Choosing among the T1 and T2′ conditions

Example 1: nitrosyl chloride, in 6-31G

Nitrosyl chloride (ClNO, SMILES O=NCl). Its nuclei are fixed at these points, in Å:
O −0.306 −1.514 0
N 0.519 −0.694 0
Cl −0.07 0.999 0
We keep 18 electrons in 24 localized RHF/6-31G orbitals, and freeze 14 core electrons. Filled in Hartree–Fock: 1 = sp(O), 2 = p(O), 3 = σ(O–N), 4 = πz(O–N), 5 = sp(N), 6 = σ(N–Cl), 7 = s(Cl), 8 = pz(Cl), 9 = p(Cl). Empty: 10 = σ*(O–N), 11 = πz*(O–N), 12 = σ*(N–Cl). Outer (empty, and beyond the valence shells): 13–16 = s, px, py, pz on O; 17–20 = s, px, py, pz on N; 21–24 = s, px, py, pz on Cl.

H is the Hamiltonian in these orbitals, defined by its integrals rounded to doubles, and E₀ is its lowest singlet energy, in this finite basis and not the continuum. Energies are in millihartree, measured from the Hartree–Fock energy, rounded to −588.57430 hartree. Hartree–Fock means the solution that our iterations reach, which need not be the lowest. Bounds are proved, rounding errors included, and other numbers are only computed. The bounds are rounded outwards, and the windows between them come from the printed numbers. A solve can stop short of its optimum, usually by under 0.1 millihartree, so two solves of the same program can differ slightly.

A lower bound L comes from a semidefinite program that writes H − L as a sum of squares, plus terms that vanish at this electron number and spin. The P, Q and G conditions supply the squares O†O in which O is a sum of terms a_p a_q (P), of terms a†_p a†_q (Q), or of terms a†_p a_q and a constant (G). The T2′ condition supplies (C + u)†(C + u) + (C + v)(C + v)†, whose three-body parts cancel. Here C is a sum of cubic terms a†_p a_q a_r, and u and v are sums of single annihilators. The T1 condition supplies C†C + CC† with C a sum of terms a_p a_q a_r. For a singlet, T1 and T2′ each split by the spin of C, into a doublet and a quartet part. The quartet part of T2′ has no u or v, so it is plain T2. The dual program minimizes the energy over one- and two-electron density matrices that give the vanishing terms a zero mean and no allowed square a negative one. No real state need have these relaxed density matrices. A square's mean is a quadratic form in its coefficients, so each condition says that this form's matrix has no negative eigenvalue. To write it, we normal-order the terms with respect to Hartree–Fock, and count distinct products of spin-orbital operators as orthonormal.

An upper bound comes from a trial state, for which we try two or more choices of orbitals and starting point, suggested by a rough solve with the whole T2′ doublet, and keep the most promising. Apart from the bound, we compute the state's second-order perturbation correction, from a random sample of its terms if there are too many to sum.

A selected-CI trial state of about 1 million determinants in localized orbitals gives E₀ ≤ −317.9, and second-order perturbation theory would lower its energy by 2.3. P, Q and G give E₀ ≥ −407.8, so the window between the bounds is 89.9 wide.

P, Q, G and the whole T2′ doublet give E₀ ≥ −324.0, a window of 6.1. With all of T1 and the T2 quartet as well, E₀ ≥ −323.9, a window of 6.0.

In full, the cubic conditions have 4600 rows (T1 doublet), 2024 rows (T1 quartet), 13824 rows (T2′ doublet) and 6624 rows (T2 quartet), one for each independent cubic term. We now start again without them, and add only some at a time, chosen by where their three orbital indices lie. Each round tries several additions, and keeps the one that gains most per new row. We stop after nine rounds, or sooner if we have fewer than four additions to try, or if what is left to gain is under 3% of the rise from our first bound to the whole T2′ doublet's. The sets of orbitals are these.
set | what it holds | orbitals
occupied | the filled orbitals | 1–9
O | the orbitals that involve O | 1–4, 10, 11, 13–16
empty | the empty orbitals | 10–24
correlated | the orbitals whose occupation changes most in the trial state | 2, 4, 6, 11, 12

Before trying a change, we find the lowest and the fifth-lowest eigenvalue of the enlarged matrix at the present relaxed density matrices, in thousandths. A negative eigenvalue is a violation, and any above −0.05 is shown as 0.

For each cubic condition we consider all its rows, those with a repeated index, and those with at least one, two or three indices in each set. A round's candidates are the ones that would add at least 20 rows and at least 25% to our cubic rows, with only one of each size for each condition. If there are more than nine, we make a quick estimate of the lowest eigenvalue with each, and try the six with the lowest ratio of that to √(new rows), and three others at random.

Round 1. We try 9 of the 54 candidates.
addition | new rows | lowest eigenvalue | fifth
(a) T1 doublet, at least two indices in the O set | 1730 | −6.6 | −4.5
(b) T1 doublet, at least two indices in the correlated set | 515 | −5.6 | −2.9
(c) T2′ doublet, at least two indices in the occupied set | 4374 | −29.4 | −12.1
(d) T2′ doublet, at least one index in the occupied set | 10449 | −34.2 | −26.1
(e) T2′ doublet, all three indices in the correlated set | 125 | −3.7 | −0.3
(f) T2′ doublet, at least two indices in the correlated set | 1550 | −14.8 | −10.2
(g) T2′ doublet, at least one index in the correlated set | 6965 | −33.3 | −23.0
(h) T2′ doublet, in full | 13824 | −38.2 | −27.1
(i) T2 quartet, all three indices in the occupied set | 324 | −3.8 | −1.0
Gains (here and below, from the unrounded bounds), largest first: (h) 83.8, (d) 79.5, (g) 47.7, (c) 39.3, (a) 7.8, (f) 6.3, (b) 0.68, (i) 0.34, (e) 0.05.
We add (c), which gives E₀ ≥ −368.5, a window of 50.6.

Round 2, with 4374 rows of T2′ doublet. We try 9 of the 29 candidates.
addition | new rows | lowest eigenvalue | fifth
(a) T1 doublet, all three indices in the empty set | 1120 | 0 | 0
(b) T1 doublet, at least one index in the correlated set | 2320 | −5.2 | −2.6
(c) T2′ doublet, at least one index in the occupied set | 6075 | −11.9 | −8.6
(d) T2′ doublet, at least two indices in the O set | 3456 | −9.0 | −6.3
(e) T2′ doublet, at least one index in the O set | 7506 | −12.9 | −8.9
(f) T2′ doublet, all three indices in the empty set | 3375 | −5.2 | −3.6
(g) T2′ doublet, in full | 9450 | −14.5 | −11.0
(h) T2′ doublet, at least one index in the correlated set | 4211 | −12.3 | −9.7
(i) T2 quartet, in full | 6624 | −3.6 | −2.8
Gains, largest first: (g) 44.5, (c) 40.1, (e) 34.1, (h) 33.4, (d) 23.6, (f) 11.7, (i) 7.7, (b) 2.6, (a) 0.01.
We add (h), which gives E₀ ≥ −335.0, a window of 17.1.

Round 3, with 8585 rows of T2′ doublet. We try 9 of the 17 candidates.
addition | new rows | lowest eigenvalue | fifth
(a) T1 doublet, at least one index in the empty set | 4360 | −1.3 | −0.6
(b) T1 doublet, at least one index in the correlated set | 2320 | −0.3 | 0
(c) T1 doublet, in full | 4600 | −1.3 | −0.7
(d) T2′ doublet, at least one index in the occupied set | 3042 | −2.9 | −1.6
(e) T2′ doublet, at least one index in the O set | 3959 | −3.4 | −1.7
(f) T2′ doublet, all three indices in the empty set | 2197 | −1.3 | −0.8
(g) T2′ doublet, in full | 5239 | −3.7 | −2.0
(h) T2 quartet, at least two indices in the O set | 2480 | −0.5 | −0.2
(i) T2 quartet, at least one index in the O set | 5350 | −0.8 | −0.3
Gains, largest first: (g) 11.0, (d) 10.2, (e) 7.6, (f) 2.6, (c) 1.2, (a) 1.1, (i) 0.26, (h) 0.04, (b) 0.00.
We add (d), which gives E₀ ≥ −324.8, a window of 6.9.

Example 2: chloramine with its N–H3 and N–H4 bonds stretched to 1.35 Å, in 6-31G

The definitions and methods carry over from above, with every symbol now referring to this example.

Chloramine (ClH₂N, SMILES NCl), with its N–H3 and N–H4 bonds stretched from 1.02 to 1.35 Å. Its nuclei are fixed at these points, in Å:
N 1.106 0.139 0
Cl −0.637 0.004 0
H3 1.544 −0.523 1.092
H4 1.544 −0.523 −1.092
We keep 14 electrons in 20 localized RHF/6-31G orbitals, and freeze 12 core electrons. Filled in Hartree–Fock: 1 = sp(N), 2 = σ(N–Cl), 3 = σ(N–H3), 4 = σ(N–H4), 5 = s(Cl), 6 = pz(Cl), 7 = p(Cl). Empty: 8 = σ*(N–Cl), 9 = σ*(N–H3), 10 = σ*(N–H4). Outer (empty, and beyond the valence shells): 11–14 = s, px, py, pz on N; 15–18 = s, px, py, pz on Cl; 19 = s on H3; 20 = s on H4.

Energies are in millihartree, measured from the Hartree–Fock energy, rounded to −514.88042 hartree.

A selected-CI trial state of about 1 million determinants in localized orbitals gives E₀ ≤ −208.7, and second-order perturbation theory would lower its energy by 0.32. P, Q and G give E₀ ≥ −257.3, so the window between the bounds is 48.6 wide.

P, Q, G and the whole T2′ doublet give E₀ ≥ −210.7, a window of 2.0. All of T1 and the T2 quartet add less than 0.1 to that.

In full, the cubic conditions have 2660 rows (T1 doublet), 1140 rows (T1 quartet), 8000 rows (T2′ doublet) and 3800 rows (T2 quartet), one for each independent cubic term. The sets of orbitals are these.
set | what it holds | orbitals
occupied | the filled orbitals | 1–7
Cl | the orbitals that involve Cl | 2, 5–8, 15–18
valence | the valence orbitals | 1–10
correlated | the orbitals whose occupation changes most in the trial state | 1–4, 8–10

Round 1. We try 9 of the 43 candidates.
addition | new rows | lowest eigenvalue | fifth
(a) T1 doublet, all three indices in the correlated set | 112 | −8.9 | −4.9
(b) T1 doublet, at least two indices in the Cl set | 1131 | −4.0 | −3.1
(c) T1 doublet, all three indices in the valence set | 330 | −10.4 | −6.9
(d) T2′ doublet, all three indices in the correlated set | 343 | −14.6 | −12.7
(e) T2′ doublet, at least two indices in the correlated set | 2254 | −23.0 | −19.0
(f) T2′ doublet, all three indices in the valence set | 1000 | −18.0 | −15.0
(g) T2 quartet, all three indices in the correlated set | 147 | −8.3 | −5.6
(h) T2 quartet, all three indices in the Cl set | 324 | −2.7 | −1.7
(i) T2 quartet, at least one index in the valence set | 3350 | −11.9 | −9.4
Gains (here and below, from the unrounded bounds), largest first: (e) 24.6, (i) 18.4, (f) 10.0, (d) 5.8, (b) 4.6, (g) 3.2, (c) 2.3, (h) 1.5, (a) 1.3.
We add (g), which gives E₀ ≥ −254.1, a window of 45.4.

Round 2, with 147 rows of T2 quartet. We try 9 of the 44 candidates.
addition | new rows | lowest eigenvalue | fifth
(a) T1 doublet, all three indices in the valence set | 330 | −5.0 | −2.8
(b) T2′ doublet, all three indices in the correlated set | 343 | −6.7 | −4.4
(c) T2′ doublet, at least two indices in the correlated set | 2254 | −16.0 | −12.5
(d) T2′ doublet, at least one index in the correlated set | 5803 | −22.3 | −17.5
(e) T2′ doublet, at least two indices in the Cl set | 3402 | −10.4 | −6.6
(f) T2′ doublet, at least one index in the Cl set | 6669 | −19.5 | −12.1
(g) T2′ doublet, all three indices in the valence set | 1000 | −11.6 | −8.2
(h) T2′ doublet, at least two indices in the valence set | 4000 | −20.7 | −15.5
(i) T2 quartet, at least one index in the correlated set | 2639 | −6.4 | −5.6
Gains, largest first: (d) 36.5, (h) 35.9, (f) 25.0, (c) 21.4, (e) 12.7, (i) 11.6, (g) 6.7, (b) 2.5, (a) 0.74.
We add (c), which gives E₀ ≥ −232.7, a window of 24.0.

Round 3, with 147 rows of T2 quartet and 2254 rows of T2′ doublet. We try 9 of the 30 candidates.
addition | new rows | lowest eigenvalue | fifth
(a) T1 doublet, at least two indices in the Cl set | 1131 | −3.0 | −2.3
(b) T2′ doublet, at least two indices in the occupied set | 1206 | −8.5 | −4.1
(c) T2′ doublet, at least one index in the occupied set | 3846 | −10.4 | −7.4
(d) T2′ doublet, all three indices in the Cl set | 637 | −8.2 | −5.1
(e) T2′ doublet, at least two indices in the Cl set | 2758 | −10.4 | −6.9
(f) T2′ doublet, at least two indices in the valence set | 1746 | −8.6 | −5.0
(g) T2′ doublet, a repeated index | 754 | −7.0 | −3.8
(h) T2 quartet, at least two indices in the occupied set | 967 | −2.7 | −1.5
(i) T2 quartet, at least two indices in the correlated set | 910 | 0 | 0
Gains, largest first: (c) 21.1, (e) 18.1, (f) 14.5, (d) 12.5, (b) 12.5, (g) 9.0, (a) 3.7, (h) 1.1, (i) 0.00.
We add (d), which gives E₀ ≥ −220.3, a window of 11.6.

Round 4, with 147 rows of T2 quartet and 2891 rows of T2′ doublet. We try 9 of the 27 candidates.
addition | new rows | lowest eigenvalue | fifth
(a) T1 quartet, at least one index in the Cl set | 975 | −1.1 | −0.5
(b) T2′ doublet, at least two indices in the occupied set | 945 | −2.4 | −0.8
(c) T2′ doublet, at least one index in the occupied set | 3321 | −3.6 | −2.8
(d) T2′ doublet, at least two indices in the Cl set | 2121 | −2.6 | −1.6
(e) T2′ doublet, at least two indices in the valence set | 1413 | −2.7 | −1.3
(f) T2′ doublet, at least one index in the valence set | 4173 | −3.8 | −2.9
(g) T2′ doublet, at least one index in the correlated set | 3255 | −3.2 | −2.3
(h) T2 quartet, at least one index in the occupied set | 2648 | −0.8 | −0.5
(i) T2 quartet, at least two indices in the valence set | 1753 | −0.1 | 0
Gains, largest first: (f) 9.4, (c) 8.9, (g) 8.4, (d) 5.6, (e) 5.2, (b) 4.3, (h) 0.31, (a) 0.11, (i) 0.00.
We add (b), which gives E₀ ≥ −216.0, a window of 7.3.

Round 5, with 147 rows of T2 quartet and 3836 rows of T2′ doublet. We try 9 of the 21 candidates.
addition | new rows | lowest eigenvalue | fifth
(a) T1 doublet, at least one index in the correlated set | 1932 | −1.1 | −0.1
(b) T1 doublet, in full | 2660 | −1.2 | −0.4
(c) T2′ doublet, at least one index in the occupied set | 2376 | −2.0 | −1.1
(d) T2′ doublet, at least one index in the Cl set | 3408 | −1.3 | −1.0
(e) T2′ doublet, at least one index in the valence set | 3228 | −2.1 | −1.2
(f) T2′ doublet, at least one index in the correlated set | 2472 | −2.1 | −1.1
(g) T2′ doublet, in full | 4164 | −2.3 | −1.3
(h) T2 quartet, at least one index in the Cl set | 3098 | 0 | 0
(i) T2 quartet, at least one index in the valence set | 3203 | −0.2 | −0.1
Gains, largest first: (g) 5.3, (e) 5.2, (f) 4.8, (c) 4.6, (d) 3.2, (b) 0.45, (a) 0.25, (h) 0.00, (i) 0.00.
We add (f), which gives E₀ ≥ −211.2, a window of 2.5.

Example 3: ammonia oxide, in 6-31G

The definitions and methods carry over from above, with every symbol now referring to this example.

Ammonia oxide (H₃NO, SMILES [NH3+][O-]). Its nuclei are fixed at these points, in Å:
N 0 0.535 0
O 0 −0.811 0
H3 0.486 0.913 0.841
H4 −0.971 0.913 0
H5 0.486 0.913 −0.841
We keep 14 electrons in 22 localized RHF/6-31G orbitals, and freeze 4 core electrons. Filled in Hartree–Fock: 1 = σ(N–O), 2 = σ(N–H3), 3 = σ(N–H4), 4 = σ(N–H5), 5 = s(O), 6 = px(O), 7 = pz(O). Empty: 8 = σ*(N–O), 9 = σ*(N–H3), 10 = σ*(N–H4), 11 = σ*(N–H5). Outer (empty, and beyond the valence shells): 12–15 = s, px, py, pz on N; 16–19 = s, px, py, pz on O; 20 = s on H3; 21 = s on H4; 22 = s on H5.

Energies are in millihartree, measured from the Hartree–Fock energy, rounded to −130.87967 hartree.

A selected-CI trial state of about 500,000 determinants in localized orbitals gives E₀ ≤ −254.3, and second-order perturbation theory would lower its energy by 1.4. P and G alone give E₀ ≥ −339.8, so the window between the bounds is 85.5 wide.

P, Q, G and the whole T2′ doublet give E₀ ≥ −257.5, a window of 3.2. All of T1 and the T2 quartet add less than 0.1 to that.

In full, the cubic conditions have 3542 rows (T1 doublet), 1540 rows (T1 quartet), 10648 rows (T2′ doublet) and 5082 rows (T2 quartet), one for each independent cubic term. The sets of orbitals are these.
set | what it holds | orbitals
occupied | the filled orbitals | 1–7
valence | the valence orbitals | 1–11
N | the orbitals that involve N | 1–4, 8–15
correlated | the orbitals whose occupation changes most in the trial state | 1–4, 8–11

We also try Q in every round until we add it.

Round 1. We try Q and 9 of the 55 candidates.
addition | new rows | lowest eigenvalue | fifth
(a) Q, in full | 484 | −74.8 | −7.9
(b) T1 doublet, all three indices in the valence set | 440 | −50.6 | −15.6
(c) T1 doublet, a repeated index | 462 | −67.4 | −66.9
(d) T2′ doublet, all three indices in the occupied set | 343 | −42.6 | −31.0
(e) T2′ doublet, at least two indices in the occupied set | 2548 | −46.7 | −36.7
(f) T2′ doublet, at least one index in the occupied set | 7273 | −90.5 | −76.6
(g) T2′ doublet, all three indices in the valence set | 1331 | −74.4 | −64.1
(h) T2′ doublet, all three indices in the correlated set | 512 | −42.4 | −22.9
(i) T2′ doublet, a repeated index | 1408 | −77.6 | −66.1
(j) T2′ doublet, in full | 10648 | −90.6 | −76.7
Gains (here and below, from the unrounded bounds), largest first: (j) 82.3, (f) 80.0, (e) 47.5, (g) 27.1, (i) 23.1, (a) 19.4, (h) 13.5, (b) 12.3, (c) 12.0, (d) 2.6.
We add (a), which gives E₀ ≥ −320.4, a window of 66.1.

Round 2, with 484 rows of Q. We try 9 of the 55 candidates.
addition | new rows | lowest eigenvalue | fifth
(a) T1 doublet, all three indices in the valence set | 440 | −9.3 | −7.7
(b) T1 doublet, all three indices in the correlated set | 168 | −6.8 | −5.8
(c) T1 doublet, a repeated index | 462 | −3.8 | −1.1
(d) T1 quartet, at least two indices in the correlated set | 448 | −2.8 | −2.4
(e) T2′ doublet, all three indices in the valence set | 1331 | −20.1 | −15.7
(f) T2′ doublet, all three indices in the N set | 1728 | −19.1 | −13.5
(g) T2′ doublet, all three indices in the correlated set | 512 | −16.6 | −10.6
(h) T2 quartet, at least two indices in the occupied set | 1197 | −9.1 | −6.1
(i) T2 quartet, all three indices in the correlated set | 224 | −6.9 | −4.2
Gains, largest first: (f) 17.5, (e) 15.0, (h) 9.5, (g) 7.2, (a) 3.8, (i) 3.0, (d) 2.0, (b) 1.8, (c) 0.37.
We add (g), which gives E₀ ≥ −313.3, a window of 59.0.

Round 3, with 484 rows of Q and 512 rows of T2′ doublet. We try 9 of the 51 candidates.
addition | new rows | lowest eigenvalue | fifth
(a) T1 quartet, all three indices in the valence set | 165 | −1.5 | −0.6
(b) T2′ doublet, all three indices in the occupied set | 279 | −6.1 | −3.5
(c) T2′ doublet, at least two indices in the occupied set | 2292 | −15.9 | −9.5
(d) T2′ doublet, at least one index in the occupied set | 6825 | −20.4 | −16.9
(e) T2′ doublet, all three indices in the valence set | 819 | −8.7 | −7.9
(f) T2′ doublet, at least two indices in the valence set | 4812 | −17.7 | −15.5
(g) T2′ doublet, at least one index in the N set | 9136 | −20.5 | −16.3
(h) T2′ doublet, at least one index in the correlated set | 7392 | −20.0 | −16.0
(i) T2 quartet, all three indices in the N set | 792 | −1.3 | −1.0
Gains, largest first: (d) 54.0, (g) 47.0, (f) 46.3, (h) 45.0, (c) 32.0, (e) 7.8, (b) 1.9, (i) 0.93, (a) 0.09.
We add (c), which gives E₀ ≥ −281.3, a window of 27.0.

Round 4, with 484 rows of Q and 2804 rows of T2′ doublet. We try 9 of the 36 candidates.
addition | new rows | lowest eigenvalue | fifth
(a) T1 doublet, at least one index in the occupied set | 2422 | −1.7 | −1.4
(b) T1 quartet, at least one index in the N set | 1420 | −1.5 | −0.6
(c) T2′ doublet, at least one index in the occupied set | 4533 | −6.4 | −3.8
(d) T2′ doublet, at least two indices in the valence set | 2520 | −5.0 | −2.9
(e) T2′ doublet, at least one index in the valence set | 6513 | −7.3 | −4.8
(f) T2′ doublet, all three indices in the N set | 1024 | −3.0 | −1.8
(g) T2′ doublet, at least two indices in the correlated set | 1728 | −3.5 | −2.1
(h) T2′ doublet, at least one index in the correlated set | 5424 | −6.7 | −4.2
(i) T2 quartet, all three indices in the N set | 792 | −0.1 | 0
Gains, largest first: (e) 23.6, (c) 22.0, (h) 21.0, (d) 14.3, (g) 10.2, (f) 6.8, (a) 1.8, (b) 0.59, (i) 0.00.
We add (f), which gives E₀ ≥ −274.5, a window of 20.2.

Round 5, with 484 rows of Q and 3828 rows of T2′ doublet. We try 9 of the 30 candidates.
addition | new rows | lowest eigenvalue | fifth
(a) T1 doublet, at least two indices in the N set | 2012 | −0.4 | −0.2
(b) T1 quartet, at least one index in the correlated set | 1176 | −0.6 | −0.1
(c) T2′ doublet, at least one index in the occupied set | 3957 | −4.7 | −3.1
(d) T2′ doublet, at least two indices in the valence set | 1944 | −3.1 | −2.0
(e) T2′ doublet, at least one index in the valence set | 5553 | −5.5 | −3.6
(f) T2′ doublet, at least one index in the N set | 6036 | −4.1 | −3.4
(g) T2′ doublet, at least one index in the correlated set | 4464 | −4.0 | −3.2
(h) T2′ doublet, in full | 6820 | −5.7 | −3.7
(i) T2 quartet, at least one index in the N set | 4632 | −1.0 | −0.5
Gains, largest first: (h) 17.0, (e) 16.9, (c) 16.1, (f) 15.2, (g) 14.2, (d) 9.4, (i) 0.64, (b) 0.06, (a) 0.02.
We add (d), which gives E₀ ≥ −265.1, a window of 10.8.

Round 6, with 484 rows of Q and 5772 rows of T2′ doublet. We try 9 of the 22 candidates.
addition | new rows | lowest eigenvalue | fifth
(a) T1 doublet, in full | 3542 | −0.8 | −0.6
(b) T1 quartet, in full | 1540 | −0.7 | −0.1
(c) T2′ doublet, at least one index in the occupied set | 2349 | −2.6 | −1.3
(d) T2′ doublet, at least one index in the valence set | 3609 | −2.7 | −1.3
(e) T2′ doublet, at least one index in the N set | 4092 | −1.4 | −1.0
(f) T2′ doublet, at least one index in the correlated set | 2520 | −1.3 | −0.9
(g) T2′ doublet, in full | 4876 | −3.0 | −1.4
(h) T2 quartet, at least one index in the N set | 4632 | −0.1 | 0
(i) T2 quartet, at least one index in the correlated set | 3808 | 0 | 0
Gains, largest first: (g) 7.6, (d) 7.4, (c) 6.9, (e) 5.8, (f) 4.8, (a) 0.72, (b) 0.14, (h) 0.00, (i) 0.00.
We add (c), which gives E₀ ≥ −258.2, a window of 3.9.